Euler–Rayleigh sums for a confined well in three dimensions

(a) A particle in three dimensions is kept in r < 1, with ∂ψ/∂n = −4ψ at r = 1. It has H = p² − λv, with ħ = 1 and v = 1 − r². Enclose the coupling λ₁ above which it has a negative level. Also bound the next such coupling λ₂ with the same symmetry.
(b) Enclose the coupling λ₁ above which it has a negative level with angular momentum ℓ = 3. The rest is as in (a).

Bounds are rounded outwards (lower ones down, upper ones up). Gaps and percentages come from the rounded numbers as printed.

(a) The lowest state f is radial. Here ∇²f = f″ + 2f′/r, with weight r². The wall sets f′(1) = −4f(1). The regular solution of −∇²f = λvf is Σ(−λ)ᵏfₖ, with f₀ = 1, and each rⁿ in vfₖ puts rⁿ⁺²/((n + 2)(n + 3)) into fₖ₊₁. With cₖ = fₖ(1) + fₖ′(1)/4, Σ(−λ)ᵏcₖ is entire of order ½ and equals Π(1 − λ/λⱼ). Newton's identities give sₖ = Σλⱼ⁻ᵏ, and sₖ^(−1/k) < λ₁ < sₖ₋₁/sₖ.

Order 1:
  f₁ = r²/6 − r⁴/20
  c₁ = 1/4 − 1/10 = 3/20
  s₁ = c₁ = 3/20
so λ₁ ≥ 6.66.

Order 2:
  f₂ = r⁴/120 − 13r⁶/2520 + r⁸/1440
  c₂ = 1/60 − 13/1008 + 1/480 = 59/10080
  s₂ = c₁s₁ − 2c₂ = 9/400 − 59/5040 = 17/1575
so λ₁ ≥ 9.62 and λ₁ ≤ 13.9.

Order 3:
  f₃ = r⁶/5040 − 17r⁸/90720 + 59r¹⁰/1108800 − r¹²/224640
  c₃ = 1/2016 − 17/30240 + 59/316800 − 1/56160 = 983/9609600
  s₃ = c₁s₂ − c₂s₁ + 3c₃ = 17/10500 − 59/67200 + 983/3203200 = 1049/1001000
so λ₁ ≥ 9.845 and λ₁ ≤ 10.3.

So 9.845 ≤ λ₁ ≤ 10.300, a gap of 4.6% of λ₁ itself. Numerically (uncertified) λ₁ ≈ 9.8754. On the same scale the lower bounds 6.660, 9.620 and 9.845 miss it by 33%, 2.6% and 0.31%, and the upper bounds 13.900 and 10.300 by 41% and 4.3%.

Removing the first term from s₂, which works best, gives λ₂ ≥ (17/1575 − 1/10.3²)^(−1/2) ≥ 27, against about 48.3 (uncertified).

(b) Writing ψ = r³Yf(r), with Y a spherical harmonic, makes f a radial function in 9 dimensions, with ∇²f = f″ + 8f′/r and weight r⁸. The wall sets f′(1) = −7f(1). The regular solution of −∇²f = λvf is Σ(−λ)ᵏfₖ, with f₀ = 1, and each rⁿ in vfₖ puts rⁿ⁺²/((n + 2)(n + 9)) into fₖ₊₁. With cₖ = fₖ(1) + fₖ′(1)/7, Σ(−λ)ᵏcₖ is entire of order ½ and equals Π(1 − λ/λⱼ).

Order 1:
  f₁ = r²/18 − r⁴/44
  c₁ = 1/14 − 1/28 = 1/28
  s₁ = c₁ = 1/28
so λ₁ ≥ 28.

Order 2:
  f₂ = r⁴/792 − 31r⁶/30888 + r⁸/5280
  c₂ = 1/504 − 31/16632 + 1/2464 = 5/9504
  s₂ = c₁s₁ − 2c₂ = 1/784 − 5/4752 = 13/58212
so λ₁ ≥ 66 and λ₁ ≤ 160.

Order 3:
  f₃ = r⁶/61776 − 7r⁸/370656 + 67r¹⁰/9547200 − r¹²/1203840
  c₃ = 1/33264 − 5/123552 + 67/3931200 − 1/443520 = 379/86486400
  s₃ = c₁s₂ − c₂s₁ + 3c₃ = 13/1629936 − 5/266112 + 379/28828800 = 103/44144100
so λ₁ ≥ 75.3 and λ₁ ≤ 95.8.

So 75.3 ≤ λ₁ ≤ 95.8, a gap of 26% of λ₁ itself. Numerically (uncertified) λ₁ ≈ 78.85. On the same scale the lower bounds 28.0, 66.0 and 75.3 miss it by 64%, 16% and 4.5%, and the upper bounds 160.0 and 95.8 by 103% and 21%.

Removing the first term from s₃, which works best, gives λ₂ ≥ (103/44144100 − 1/95.8³)^(−1/3) ≥ 94.2, against about 163.8 (uncertified).